Weighted Anderson clusters for a spin-(2, ½) Heisenberg strip with two sites and one square per cell

Each cell n ∈ ℤ has spins aₙ and bₙ of lengths 2 and ½ (ħ = 1), and

H = Σₙ [aₙ·bₙ + bₙ·aₙ₊₂ + aₙ·aₙ₊₁].

Bound the ground-state energy per cell, e, by sharing each coupling among its copies in a finite cluster, equally and then optimally.

Gaps and percentage ranges come from the printed, rounded bounds, and the ranges are rounded outwards (lower ends down, upper ends up).

If the translates of K add up to H, then e is at least K's lowest level. All bounds are verified and rounded outwards. On the consecutive sites b₁, a₂, b₂, a₃ (written b₁…a₃), equal shares give

K = a₂·b₂ + b₁·a₃ + a₂·a₃.

For total spin 0, with b₁ + a₂ of length 3/2 or 5/2, the matrix is [[−18/5, √6/5], [√6/5, −42/5]]. The lowest sectors of K begin at −6 − √6 ≈ −8.4495 for total spin 0 (2 multiplets), −7.5 for 1 (4), −5.592 for 2 (4) and −2.712 for 3 (4). So e ≥ −8.450.

On b₁…b₃, equal shares give

K = (1/2) (a₂·b₂ + a₃·b₃) + b₁·a₃ + a₂·a₃.

The lowest sectors of K begin at −8.059 for total spin ½ (6 multiplets), −7.250 for 3/2 (8), −5.409 for 5/2 (8) and −2.592 for 7/2 (7). So e ≥ −8.059.

The lowest multiplet has ⟨a₂·b₂⟩ = −1.42 and ⟨a₃·b₃⟩ = −1.13. To first order, moving part of a positive coupling to a copy with a higher mean raises the level. Optimizing and rounding gives

K = a₃·b₃ + b₁·a₃ + a₂·a₃.

The lowest sectors of K begin at −8 for total spin ½, −8 for 3/2, −6 for 5/2 and −3 for 7/2. So e ≥ −8. These shares leave b₂ out altogether.

Matrix-product states of bond dimension χ give e ≤ −6.587 (χ = 2), −6.805 (χ = 4), −6.899 (χ = 8), −6.918 (χ = 16), −6.925 (χ = 32) and −6.926 (χ = 48). For 7 of the 10 clusters tried, picked by their results, the table has the lower bound with equal shares, that level's total spin, and the bound with optimized shares. A gap is the distance to −6.926 as a fraction of |e| ≈ 6.926.

cluster | spins | states | equal shares | total spin | gap | optimized | gap | time
b₁…a₃ | 4 | 100 | −8.450 | 0 | 22% | −8.450 | 22% | 0.01 s
a₁…a₃ | 5 | 500 | −7.400 | 2 | 6.8% | −7.391 | 6.7% | 0.05 s
b₁…a₄ | 6 | 1000 | −7.235 | 5/2 | 4.5% | −7.231 | 4.4% | 0.05 s
b₁…b₄ | 7 | 2000 | −7.273 | 2 | 5.0% | −7.230 | 4.4% | 0.1 s
a₁…a₄ | 7 | 5000 | −7.341 | ½ | 6.0% | −7.226 | 4.3% | 0.2 s
a₁…b₄ | 8 | 10000 | −7.386 | 0 | 6.6% | −7.225 | 4.3% | 0.6 s
b₁…b₅ | 9 | 20000 | −7.276 | ½ | 5.1% | −7.191 | 3.8% | 1 s

So −7.191 ≤ e ≤ −6.926. The lower bound comes from the row b₁…b₅, whose shares are listed below. On b₁…b₄ optimizing gains 0.043. With the rest kept equal, reweighting aₙ·bₙ alone recovers 93% of the unrounded gain; bₙ·aₙ₊₂ alone, 6%; aₙ·aₙ₊₁ alone, 6% (separate gains need not add up).

On b₁…b₅, the rounded shares below, listed from left to right, prove e ≥ −7.191. At the optimum, some state of the lowest level gives all copies of a term one mean. The means are uncertified.

term | copies' means at equal shares | new shares | common mean at the optimum | trial state
aₙ·bₙ | −1.28, −1.06, −1.26, −1.38 | 0.17, 0.45, 0.3, 0.08 | −1.222 | −1.178
bₙ·aₙ₊₂ | −1.27, −1.17, −1.32 | 0.28, 0.48, 0.24 | −1.238 | −1.178
aₙ·aₙ₊₁ | −5.02, −4.42, −4.88 | 0.23, 0.48, 0.29 | −4.731 | −4.571

The classical energy is −6, so fluctuations deepen it by 15.4 to 19.9%. Linear spin-wave theory gives −6.8935, above [−7.191, −6.926].

With coupling J on aₙ·aₙ₊₁, the cluster b₁…b₃ has these rounded best shares. The upper bounds use χ ≤ 16.

J | equal-share bound | shares of aₙ·bₙ | e ≥ | e ≤
0.25 | −4.173 | 0, 1 | −4.165 | −3.538
0.5 | −5.424 | 0, 1 | −5.398 | −4.652
1.5 | −10.789 | 0, 1 | −10.711 | −9.213
2 | −13.571 | 0, 1 | −13.486 | −11.526